24 strictly correlated dipoles in a dome-shaped dot

In the continuous plane, 24 dipoles have a density ρ ∝ (1 − r²/4)³ for r < 2. Pairs at distance d repel with w = 1/d³. V is the least mean repulsion of any plan, a joint distribution of the 24 positions with density ρ.

Bounds on V are rounded outwards (lower ones down, upper ones up), and percentages come from the printed numbers unless stated otherwise.

A first bound uses only ∫r²ρ = 24·0.8 = 19.2. As Σ_{i<j} d² = 24Σ|r_i|² − |Σr_i|², the mean d² of the 276 pairs is at most (2/23)·19.2 ≈ 1.67, and since w is falling and convex in d², V is at least 276 times w at that d²: V ≥ 127.

Upper bounds. The mean number N(r) within r is 1, 2, … at r = 0.206, 0.293, 0.362, 0.422, 0.476, 0.527, 0.575, 0.621, 0.666, 0.710, 0.754, 0.798, 0.842, 0.887, 0.933, 0.980, 1.03, 1.08, 1.14, 1.20, 1.27, 1.36, 1.48. Cut ρ into 2400 thin annuli of equal weight, deal them into 100 equally likely configurations, optimize each one's angles and rotate it at random. Placing dipoles at N(r) = t, 1 + t, 2 + t, … for 0 < t < 1 gives V ≤ 701.7, the zigzag t, 2 − t, 2 + t, 4 − t, 4 + t, … gives 694.5, and annealing the deal gives 686.9 (20 s).

Lower bounds. Suppose w ≥ g = u(r) + u(r′) + Σ_{l≤L} K_l(r, r′) cos lθ at all radii and mutual angles θ, where each kernel K_l is positive semidefinite. Summed over all pairs and self-pairs, its term is a sum of squared multipole moments, which average at least those of ρ (zero for l > 0). So V ≥ 23∫ρu + ½∬ρρK₀ − ½Σ∫ρK_l(r, r). A semidefinite program finds g in 22 radial splines, and interval arithmetic checks it everywhere, lowering it slightly where needed. Gaps to the best plan are relative to its repulsion:
L | unknowns | V ≥ | gap | time | g at r = r′ = 0.8
0 | 253 | 161.7 | 76% | 4 s | 0.244
1 | 506 | 325.9 | 53% | 6 s | 0.688 + 0.917 cos θ
2 | 759 | 453.4 | 34% | 8 s | 1.348 + 2.198 cos θ + 1.093 cos 2θ
3 | 1012 | 545.6 | 21% | 10 s | 2.182 + 3.738 cos θ + 2.399 cos 2θ + 1.091 cos 3θ
4 | 1265 | 606.0 | 12% | 20 s | 3.080 + 5.314 cos θ + 3.780 cos 2θ + 2.217 cos 3θ + 0.914 cos 4θ
6 | 1771 | 664.0 | 3.3% | 24 s | 4.810 + 8.380 cos θ + 6.399 cos 2θ + 4.394 cos 3θ + 2.683 cos 4θ + 1.389 cos 5θ + 0.515 cos 6θ
8 | 2277 | 679.2 | 1.1% | 32 s | 5.901 + 10.305 cos θ + 8.087 cos 2θ + 5.835 cos 3θ + 3.900 cos 4θ + 2.364 cos 5θ + 1.259 cos 6θ + 0.567 cos 7θ + 0.168 cos 8θ
12 | 3289 | 681.1 | 0.84% | 75 s | 6.088 + 10.624 cos θ + 8.375 cos 2θ + 6.106 cos 3θ + 4.126 cos 4θ + 2.564 cos 5θ + 1.435 cos 6θ + 0.698 cos 7θ + 0.273 cos 8θ + 0.073 cos 9θ + 0.013 cos 10θ + 0.008 cos 11θ + 0.005 cos 12θ

So 681.1 ≤ V ≤ 686.9. What follows is uncertified. In the best plan, multipole fluctuations account for 4% of the unrounded gap (l = 1), 4% (l = 2), 4% (l = 3), 4% (l = 4), 4% (l = 5), 3% (l = 6) and 2% (l = 8). The rest is any other l, w − g on the plan's pairs, and discretization.

The bound's derivative approximates the Kantorovich potential v = δV/δρ; a trap −v would balance the repulsion. The last three columns are averages over the best plan, for a dipole at r and for the count within r:
r | N(r) | ρ | v − v(1.7) | outward force | distance to nearest neighbour | count's variance
0.091 | 0.20 | 7.6 | 154 | 41 | 0.39 | 0.2
0.16 | 0.61 | 7.5 | 151 | 53 | 0.38 | 0.2
0.37 | 3.12 | 6.9 | 131 | 126 | 0.39 | 0.3
0.51 | 5.66 | 6.2 | 111 | 151 | 0.40 | 0.9
0.63 | 8.20 | 5.6 | 92.5 | 160 | 0.41 | 0.6
0.74 | 10.68 | 4.9 | 75.0 | 162 | 0.43 | 0.6
0.85 | 13.18 | 4.2 | 58.3 | 147 | 0.45 | 0.7
0.97 | 15.79 | 3.4 | 42.1 | 124 | 0.48 | 0.9
1.1 | 18.32 | 2.6 | 27.9 | 93 | 0.53 | 0.4
1.3 | 21.33 | 1.5 | 13.2 | 55 | 0.60 | 0.5
1.6 | 23.60 | 0.36 | 2.00 | 24 | 0.77 | 0.2
1.7 | 23.86 | 0.16 | 0 | 18 | 0.83 | 0.1

How closely the rounded series for g follow w at r = r′ = 0.8:
θ | w | L = 1 | L = 2 | L = 4 | L = 12
15° | 109.786 | 1.574 | 4.418 | 13.511 | 30.254
30° | 14.082 | 1.482 | 3.798 | 9.115 | 13.035
45° | 4.356 | 1.336 | 2.902 | 4.356 | 4.151
60° | 1.953 | 1.147 | 1.901 | 1.173 | 1.903
75° | 1.082 | 0.925 | 0.970 | 0.071 | 1.052
90° | 0.691 | 0.688 | 0.255 | 0.214 | 0.669
105° | 0.489 | 0.451 | −0.167 | 0.456 | 0.484
120° | 0.376 | 0.230 | −0.298 | 0.293 | 0.367
150° | 0.271 | −0.106 | −0.009 | −0.089 | 0.270
180° | 0.244 | −0.229 | 0.243 | 0.243 | 0.242

Each program's dual is a relaxed pair distribution. In any plan 24 + 2⟨Σ_{i<j} cos lθ⟩ is a mean square, but these distributions need to keep it nonnegative only for l ≤ L:
l | L = 1 | L = 2 | L = 4 | L = 12 | plan
1 | 0.1 | 0.7 | 0.1 | 0.5 | 0.6
2 | −519 | 0.6 | 0.6 | 0.3 | 0.5
3 | 90 | −503 | 4 | 0.7 | 2.2
4 | 549 | 108 | 1.2 | 7 | 6
5 | −83 | 64 | −431 | 4 | 4
6 | −472 | 503 | 139 | 2.1 | 3